Two electrons in a hard sphere of radius 6

In atomic units two electrons have H = −½∇₁² − ½∇₂² + 1/r₁₂, in the continuum ball r < 6, with ψ = 0 at its wall. Enclose E, the lowest ³S level.

Bounds are rounded outwards (lower ones, floors and orbital energies down, and upper ones and Ritz values up). Gaps and differences come from the printed numbers.

Inside the ball 1/r₁₂ ≥ 1/12, which leaves independent electrons. Their orbitals, bounded by local energies and named as in hydrogen, put floors under the first levels. The last column is an estimate from above, from the largest basis below.
level | orbitals | their energies | floor | Ritz value
1 | 1s 2s | 0.1370, 0.5483 | 0.7686 | 0.9220
2 | 2p 3p | 0.2804, 0.8288 | 1.1925 | 1.3612
3 | 1s 3s | 0.1370, 1.2337 | 1.4540 | 1.6328
4 | 3d 4d | 0.4613, 1.1488 | 1.6934 | 1.8611
Given a floor ρ under level 2, Temple's inequality is E ≥ ⟨H⟩ − variance/(ρ − ⟨H⟩) for ⟨H⟩ < ρ. Lehmann's method optimizes it, and can use any later floor that exceeds the previous level's Ritz value, as at levels 2, 3 and 4.

Let x₁, x₂ and x₁₂ be the distances in units of the radius. Trial functions are (1 − x₁)(1 − x₂) times a polynomial Q in them.
Q = x₁ − x₂ has, in the unit ball, ⟨−½∇₁²⟩ = 13 and ⟨1/x₁₂⟩ = 49/33. In H these count 1/18 and 1/6 times, for both electrons. So ⟨H⟩ ≈ 0.72222 + 0.24747, and E ≤ 0.9697. With variance 0.1571, Temple subtracts 0.1571/0.2228: E ≥ 0.264, which is weaker than level 1's floor.
Q = −2(x₁ − x₂) + 7(x₁² − x₂²) + 3(x₁x₁₂ − x₂x₁₂) − 6(x₁³ − x₂³) + 4(x₁²x₂ − x₁x₂²) − (x₁²x₁₂ − x₂²x₁₂) has ⟨−½∇₁²⟩ ≈ 12.5489 and ⟨1/x₁₂⟩ = 46104/33961. So ⟨H⟩ ≈ 0.69716 + 0.22626, and E ≤ 0.9235. With variance 0.008298, Temple subtracts 0.008298/0.2691: E ≥ 0.8925.

All Q up to a given degree, with gaps relative to ⟨1/r₁₂⟩ ≈ 0.225:
degree | functions | level whose floor is used | Lehmann lower | Ritz upper | relative gap | seconds, given the integrals
1 | 1 | 2 | 0.26 | 0.970 | 3.2 | 0.006
2 | 3 | 2 | 0.32 | 0.966 | 2.9 | 0.006
3 | 7 | 2 | 0.909 | 0.9234 | 0.064 | 0.009
4 | 13 | 2 | 0.9128 | 0.92260 | 0.044 | 0.01
5 | 22 | 3 | 0.92182 | 0.922002 | 8.1e-4 | 0.01
7 | 50 | 4 | 0.92198642 | 0.921987331 | 4.0e-6 | 0.02
9 | 95 | 4 | 0.9219872630 | 0.92198726871 | 2.5e-8 | 0.02
11 | 161 | 3 | 0.92198726815 | 0.92198726849 | 1.5e-9 | 0.04
The first of these printed bounds to beat the floor 0.7686 is at degree 3.

At degree 5, keeping only some powers of x₁₂, with the best Ritz value standing for E:
powers | functions | Lehmann | Ritz | E − Lehmann | Ritz − E
0 only | 9 | 0.904 | 0.933 | 0.018 | 0.011
0, 2, 4 | 14 | 0.9191 | 0.92243 | 0.0029 | 4.4e-4
0, 1 | 15 | 0.92164 | 0.922006 | 3.5e-4 | 1.9e-5

The best function's kinetic energy is 0.6971 (uncertified). As the radius varies:
radius | lower | upper
3.6 | 2.306424 | 2.306425
4.8 | 1.369675 | 1.369676
6 | 0.921987 | 0.921988
7.2 | 0.671225 | 0.671226